Delsarte–Yudin bounds for 36 particles on the sphere S⁶ with the soft-core repulsion 1/(1 + (r/1.2)³)

N = 36 classical particles lie on the unit sphere in ℝ⁷, and r is the chord between two. The energy E sums 1/(1 + (r/1.2)³) over all 630 pairs, and E₀ is its minimum. Particles may coincide.

Bounds are rounded outwards (lower ones down, upper ones up). Gaps and the slack on the trial come from the printed bounds, and shares of the slack are rounded so that they add up.

Write 1/(1 + (r/1.2)³) as f(t), with t = x·y = 1 − r²/2. The zonal polynomials of S⁶ are P₁ = t, P₂ = (7t² − 1)/6, P₃ = (3t³ − t)/2, P₄ = (33t⁴ − 18t² + 1)/16, P₅ = (143t⁵ − 110t³ + 15t)/48, … By the addition theorem, each structure factor S_k = 1 + (1/18) Σ_pairs P_k(t) is a sum of squares. For h = Σ c_k P_k,
E = 648 c₀ − 18 h(1) + Σ_pairs (f − h) + 18 Σ_(k≥1) c_k S_k,
so E₀ ≥ 648 c₀ − 18 h(1) if h ≤ f and c₁, c₂, … ≥ 0. Numerically f = 0.415 + 0.391 P₁ + 0.212 P₂ + 0.0631 P₃ − 0.00878 P₄ − 0.0262 P₅ − 0.0210 P₆ + … The negative P₄ term rules out h = f.

Linear programs find h, and interval arithmetic proves h ≤ f. The dual optimum (uncertified) gives a particle w partners at each contact point t, and its first negative S_k shows the least degree worth trying next.
degree | t (w) with w ≥ 0.01 | f(t) | lower bound | next S_k ≤ −0.002 (k ≤ 14) | seconds
1 | −0.029 (35) | 0.369 | 232.6 | S₂ = −4.8 | 0.07
2 | −1 (3.9), 0.092 (31.1) | 0.178, 0.414 | 244.35 | S₃ = −4.3 | 0.06
3 | −1 (2.6), 0 (30.9), 1 (1.6) | 0.178, 0.379, 1 | 247.150 | – | 0.04

The best of 300 descents puts the particles on 16 sites, to within r = 0.02: 4 sites holding 3 and 12 sites holding 2. Pairs of sites lie at t = −0.998 (×2), −0.994 (×1), −0.806 (×10), −0.057 (×1), −0.037 (×4), −0.026 (×20), −0.003 (×2), 0.001 (×25), 0.002 (×20), 0.027 (×20), 0.039 (×4), 0.062 (×1), 0.310 (×10). Its S_k start 0.00055, 0.027, 0.12, 5.6, 1.1, 2.6. Its verified energy gives 247.150 ≤ E₀ ≤ 247.576. Random positions average 261.20, so the correlation energy (the amount that the upper bound saves) is 13.62. Relative to the correlation energy, the gap is 110% at degree 1, 24% at 2 and 3.1% at 3.

A short certificate is exactly
h = 0.40917 + 0.3725 P₁ + 0.1796 P₂ + 0.0387 P₃,
with h ≤ f proved on 22 subintervals. It has h(1) = 0.99997 against f(1) = 1, so E₀ ≥ 247.142. Its slack on the trial is 0.434. From unrounded values, the S_k supply 39.9% of that, including S₂ (20.0%) and S₃ (19.0%). The table shares out the rest, assigning the trial's pairs to the nearest local minimum of f − h.
t | P₁, P₂, P₃ | f | h | pairs | share of slack
−1 | −1, 1, −1 | 0.17763 | 0.17757 | 61 | 7.5%
0.0004 | 0.0004, −0.167, −0.0002 | 0.37939 | 0.37938 | 545 | 52.4%
1 | 1, 1, 1 | 1.00000 | 0.99997 | 24 | 0.2%

The same h gives E₀ ≥ 0.204585N² − 0.499985N for every N.
N | lower | trial's sites × occupancy | upper
34 | 219.500 | 1×3 + 14×2 + 3×1 | 219.988
35 | 233.117 | 17×2 + 1×1 | 233.626
36 | 247.142 | 4×3 + 12×2 | 247.576
37 | 261.577 | 1×3 + 17×2 | 262.194
38 | 276.421 | 4×3 + 13×2 | 276.937

Must particles come close? If all pairs have r ≥ r₀, h ≤ f is only needed there, and degree 14 gives E ≥ 247.269 for r₀ = 0.1, E ≥ 247.557 for r₀ = 0.2 and E ≥ 247.914 for r₀ = 0.3. The last exceeds the upper bound, so every ground state has a pair with r < 0.3.